Order of two Bloch levels at Γ in a body-centred tetragonal lattice with space group I4/mmm

A particle in the infinite continuum has H = −∇² + V, with

V = 0.6 C₁
C₁ = cos x cos z + cos y cos z

The coordinates are the phases bᵢ·r of the conventional cell's reciprocal basis, so ∇² = ∂x² + ∂y² + 0.25∂z², with energies in units of ħ²b₁²/2m. Reciprocal vectors G = (h, j, l) have integer entries with h + j + l even, and |G|² = h² + j² + 0.25l².

At Bloch vector k = (0, 0, 0), sector A is even under (x, y, z) → (y, x, z) and (x, y, −z), and odd under (−y, −x, z). Sector B is even under (−x, y, z) and (x, y, −z), and odd under (−y, −x, z). Bound their lowest levels, E_A and E_B, and Δ = E_B − E_A.

Bounds are rounded outwards (lower ones down, upper ones up). Percentages and bounds on Δ come from the printed numbers.

Term by term, V ≥ v = −(0.6×2) = −1.2.

Sector A has symmetrized waves of kinetic energy 1.25, 2, 3, …, of which six are needed.

function | kinetic energy t | mean square
f₁ = sin x cos z + sin y cos z | 1.25 | 1/2
f₂ = sin(x + y) | 2 | 1/2
f₃ = sin(x + y) cos 2z | 3 | 1/4
f₄ = sin 2x + sin 2y | 4 | 1
f₅ = sin 2x cos 2z + sin 2y cos 2z | 5 | 1/2
f₆ = sin(2x + y) cos z + sin(x + 2y) cos z | 5.25 | 1/2

C₁f₁ = (1/2) f₂ + (1/2) f₃ + (1/4) f₄ + (1/4) f₅
Vf₁ = 0.3 f₂ + 0.3 f₃ + 0.15 f₄ + 0.15 f₅
C₁f₂ = (1/2) f₁ + (1/2) f₆
Vf₂ = 0.3 f₁ + 0.3 f₆

So f₁ has energy θ = 1.25, and squared couplings (after normalization) w₂ = 0.3² = 0.09, w₃ = 0.3²/2 = 0.045, w₄ = 0.15²×2 = 0.045 and w₅ = 0.15² = 0.0225. Orthogonal to f₁ and f₂, H ≥ t + v ≥ 3 − 1.2 = 1.8. So E = 1.056 is a lower bound if the Schur complement of H − E on f₁ and f₂ is nonnegative. Each other function lowers that by at most the product of its couplings over t + v − E, which leaves 1/2 × [[a, b], [b, c]], with
a = 0.194 − 0.045/0.744 − 0.045/1.744 − 0.0225/2.744 ≥ 0.0995
c = 0.944 − 0.09/2.994 ≥ 0.9139
b = 0.3
As a > 0 and ac ≥ b², E_A ≥ 1.056. From above, f₁ + u f₂ has energy (1.25 + 0.6 u + 2 u²)/(1 + u²), and u = −0.35 gives E_A ≤ 1.145.

Sector B starts at t = 1.25, 3.25, 4, …, of which five are needed.

function | t | mean square
g₁ = cos x cos z − cos y cos z | 1.25 | 1/2
g₂ = cos 2x − cos 2y | 4 | 1
g₃ = cos 2x cos 2z − cos 2y cos 2z | 5 | 1/2
g₄ = cos 2x cos y cos z − cos x cos 2y cos z | 5.25 | 1/4
g₅ = cos 3x cos z − cos 3y cos z | 9.25 | 1/2

C₁g₁ = (1/4) g₂ + (1/4) g₃
Vg₁ = 0.15 g₂ + 0.15 g₃
C₁g₂ = (1/2) g₁ + g₄ + (1/2) g₅
Vg₂ = 0.3 g₁ + 0.6 g₄ + 0.3 g₅

Here θ = 1.25, and w₂ = 0.15²×2 = 0.045 and w₃ = 0.15² = 0.0225. Keeping g₁ and g₂, with E = 1.2248 below 3.25 − 1.2:
a = 0.0252 − 0.0225/2.5752 ≥ 0.01646
c = 5.5504 − 0.18/2.8252 − 0.09/6.8252 ≥ 5.4735
b = 0.3
As a > 0 and ac ≥ b², E_B ≥ 1.2248. From above, g₁ + u g₂ has energy (1.25 + 0.6 u + 8 u²)/(1 + 2 u²), and u = −0.054 gives E_B ≤ 1.2338.

So far 0.0798 ≤ Δ ≤ 0.1778, which already puts A lower. Now let P project on a sector's n functions of least kinetic energy, listed above or not. Ritz's upper bound ignores the rest. Schur's lower bound keeps the couplings to them, but lowers V to −1.2 among them. Aronszajn's lowers W = V + 1.2 ≥ 0 to WP(PWP)⁻¹PW, and also bounds the second level, which Temple's inequality needs.

sector | n | Ritz (upper) | Schur | Aronszajn | Temple | (upper − best lower)/splitting | time
A | 1 | 1.25 | 0.63 | 0.70 | −2.65 | 428% | 4 ms
A | 3 | 1.124 | 1.087 | 1.088 | 1.041 | 28% | 4 ms
A | 8 | 1.09933 | 1.09903 | 1.09904 | 1.09769 | 0.23% | 4 ms
A | 18 | 1.0990891 | 1.0990802 | 1.0990804 | 1.0990097 | 0.0068% | 5 ms
A | 41 | 1.09908116 | 1.09908115 | 1.09908115 | 1.09908112 | 7.8×10⁻⁶% | 6 ms
B | 1 | 1.250 | 1.212 | 1.214 | 1.165 | 28% | 4 ms
B | 3 | 1.2338 | 1.2247 | 1.2249 | 1.2220 | 6.9% | 4 ms
B | 7 | 1.227527 | 1.227448 | 1.227449 | 1.227255 | 0.061% | 5 ms
B | 16 | 1.22745927 | 1.22745921 | 1.22745921 | 1.22745888 | 4.7×10⁻⁵% | 4 ms

Hence 0.12837805 ≤ Δ ≤ 0.12837812, and A is lower. Among all the levels at this k (uncertified), E_A is shared by bands 4 and 5 and E_B is band 8.

First-order perturbation theory gives Δ = 0, missing the splitting. Second order gives 1.25 − 0.09/0.75 − 0.045/1.75 − 0.045/2.75 − 0.0225/3.75 ≈ 1.08192 for A, which is provably too low, by about 13% of |Δ|. For B it gives 1.25 − 0.045/2.75 − 0.0225/3.75 ≈ 1.22764, which is provably too high, by about 0.14% of |Δ|.

Against E_A ≈ 1.0990812, at n = 8 the Ritz value, 1.0993203, is 0.0002391 too high and the Schur bound, 1.0990371, is 0.0000441 too low. The omitted part of the state has mean kinetic energy 7.8 and mean potential −0.2 (uncertified), where the bound assumes −1.2. Giving every omitted function the least of their kinetic energies, 6, makes the Schur bound 1.0988869, which multiplies its error by 4.4.